Second-order bounds on the Ti–C midpoint density in triplet TiC

TiC has a bond of 1.66 Å, with z pointing from Ti to C. Ĥ is the Coulomb Hamiltonian of 8 electrons (20 more are frozen) in 9 orbitals: 7σ² 3π⁴ 8σ¹ 9σ¹ of Hartree–Fock (ROHF) in def2-TZVP, and the lowest 4 of the 5 virtual combinations closest to the MINAO space. Its rounded integrals define a finite-basis problem, not the continuum one. Energies are in Eh, with totals counted from E(ROHF) = −886.038 Eh. The spin-averaged Fock levels are 7σ −0.680 (80% on C), 3π −0.329 (56% on C), 8σ −0.137 (54% on C), 9σ −0.108 (93% on Ti), 1δ 0.144 (100% on Ti) and 4π 0.198 (56% on Ti). Percentages are uncertified weights of orbitals on atoms and, below, of vectors in excitations i → a of the ROHF determinant (only the largest are listed).

ψ is the lowest of 1856 ³A₁ states (in C₂v), and A is the Ti–C midpoint density, the density of all electrons halfway between those nuclei (in a₀⁻³). Operators are projected on these states. Enclose ⟨A⟩ in ψ with a width quadratic in the error of the trial states φ: Ritz vectors in the Hartree–Fock determinant's Krylov spaces. A sharp floor under the second level may be used. Bounds are rounded outwards. Widths are taken from the printed bounds; other table entries, intermediate steps and diagnostics use unrounded values.

As exceptions, shares of the width and ratios quoted in the text come from the printed numbers. The bound s on the sine of φ's angle to ψ is rounded up.

The one-electron matrix of A has the rounded eigenvalues 0 (×8), 0.0978, and the frozen electrons add 0.1043. Filling the unrounded ones from either end with 5 up spins and 3 down spins gives A₋ = 0.104 ≤ A ≤ A₊ = 0.3. The second ³A₁ level (54% 8σ → 1δ), rounded down, is β = −0.062. A verified Cholesky factorization of Ĥ − β plus a rank-one term proves that only ψ lies below it (this step needs the whole matrix, and is not timed below). Let E and a be the means in φ, r = (Ĥ − E)φ, σ = ‖r‖ and f = (A − a)φ. By Temple and Eckart, the sine of φ's angle to ψ is at most s = σ/√(σ² + (β − E)²).

For x ⊥ φ, subtracting [Ĥ, |x⟩⟨φ| − |φ⟩⟨x|] from A leaves ⟨A⟩ unchanged since ψ is an eigenstate (the hypervirial theorem). In φ, the mean becomes a′ = a − 2⟨r, x⟩ and the spread ρ = ‖f − Kx‖, where K is Ĥ − E projected off φ. Splitting ψ along and across φ then puts ⟨A⟩ between a′ ∓ 2sρ + s²(A∓ − a′ ∓ 2σ‖x‖), and solving Kx ≈ f removes the term linear in s.

Krylov 12 has E = −0.1081 and σ = 0.002960, so s = 0.002960/√(0.002960² + 0.0461²) < 0.0642. It has a = 0.223175, ‖f‖ = 0.04075 and ⟨r, f⟩ = −9.35×10⁻⁶. On f, K has mean 0.35733 and root mean square 0.37914, so the best multiple is x = (0.35733/0.37914²) f = 2.49 f, with ρ = 0.04075×√(1 − (0.35733/0.37914)²) ≈ 0.014. With x minimizing ρ among m vectors f, Kf, …:
m | ms | ρ | ‖x‖ | a′ | 2sρ | lower | upper
0 | – | 0.0407 | 0 | 0.223175 | 0.00522 | 0.217 | 0.229
1 | 7 | 0.0136 | 0.101 | 0.223222 | 0.00175 | 0.2209 | 0.2253
2 | 15 | 0.00592 | 0.119 | 0.223224 | 0.000759 | 0.2219 | 0.2244
4 | 25 | 0.00287 | 0.124 | 0.223229 | 0.000368 | 0.2223 | 0.2240
8 | 37 | 0.000996 | 0.127 | 0.223235 | 0.000128 | 0.2226 | 0.2237
16 | 92 | 5.45×10⁻⁵ | 0.128 | 0.223237 | 6.99×10⁻⁶ | 0.22273 | 0.22357
32 | 120 | 1.86×10⁻⁷ | 0.128 | 0.223237 | 2.39×10⁻⁸ | 0.22274 | 0.22356

At m = 16 the bounds are 0.223237 − 6.99×10⁻⁶ − 0.00411×(0.1192 + 0.00076) and 0.223237 + 6.99×10⁻⁶ + 0.00411×(0.0768 + 0.00076). The two terms in ρ are then 1.7% of the width, against 87% at m = 0. The last x is 76% 7σ → 8σ, 6.3% 7σ 3π² → 8σ 4π² and 5.9% 3π → 4π, and its largest contributions to a′ − a are 7.3×10⁻⁵ (7σ → 8σ), −1.3×10⁻⁵ (7σ 3π³ → 8σ 4π³) and 8.4×10⁻⁶ (3π³ → 4π³).

Diagonalization gives 0.223237, from which these errors are counted. Trial states that give no bound, or are all but exact, are left out. Each row uses the first m within 15% of its best width (before clipping to A's range), and the last column divides its width by 0.00114, the distance from ROHF's 0.22210 to the uncertified true 0.22324 (A₋ or A₊ marks a bound no better than that):
φ | dimension | σ | s | error of a | of the last a′ | width at m = 0 | m used | lower | upper | relative width
Krylov 2 | 2 | 0.141 | 0.979 | −0.00079 | 6.4×10⁻⁵ | 0.20 | 2 | A₋ | A₊ | 170
Krylov 4 | 4 | 0.0330 | 0.599 | −0.00038 | 2.6×10⁻⁵ | 0.17 | 4 | 0.172 | 0.259 | 76
Krylov 6 | 6 | 0.0201 | 0.403 | 2.1×10⁻⁶ | −2.6×10⁻⁷ | 0.098 | 8 | 0.202 | 0.238 | 32
Krylov 8 | 8 | 0.00911 | 0.195 | 9.3×10⁻⁶ | −1.2×10⁻⁶ | 0.040 | 8 | 0.2182 | 0.2267 | 7.5
Krylov 12 | 12 | 0.00296 | 0.0642 | −6.2×10⁻⁵ | −2.2×10⁻⁷ | 0.012 | 16 | 0.22273 | 0.22357 | 0.74
Krylov 16 | 16 | 0.000625 | 0.0136 | −9.8×10⁻⁶ | <10⁻⁸ | 0.0024 | 16 | 0.223213 | 0.223253 | 0.035

From Krylov 4 to Krylov 16, s falls 44-fold, the plain width 71-fold and the corrected one 2200-fold. The ROHF value, 0.2220985, is first excluded by Krylov 12, and Krylov 16 proves that correlation in this space raises ⟨A⟩ by 0.001114 to 0.001155 a₀⁻³. Of the uncertified shift, 0.00114, changes of occupation (chiefly 7σ −0.014, 3π −0.235, 8σ +0.006, 1δ +0.018 and 4π +0.224) supply 0.00021. The other 0.00093 is off-diagonal, A_pq times the density matrix, with its largest term from 7σ–8σ (2×0.0389×0.0125 ≈ 0.00097).

Changing Ti–C from 1.66 Å, with new orbitals, Krylov 16 gives:
Ti–C | ROHF | range | s | m | ρ | a′ | lower | upper
1.50 Å | 0.3375 | [0.2, 0.448] | 0.0038 | 16 | 1.8×10⁻⁵ | 0.3396823 | 0.3396801 | 0.3396840
1.80 Å | 0.1576 | [0.059, 0.222] | 0.049 | 16 | 0.00012 | 0.15818 | 0.15793 | 0.15835
2.00 Å | 0.0992 | [0.025, 0.145] | 0.55 | 8 | 0.0015 | 0.099 | 0.075 | 0.115

So ⟨A⟩ falls at each step from 1.50 Å to 2.00 Å.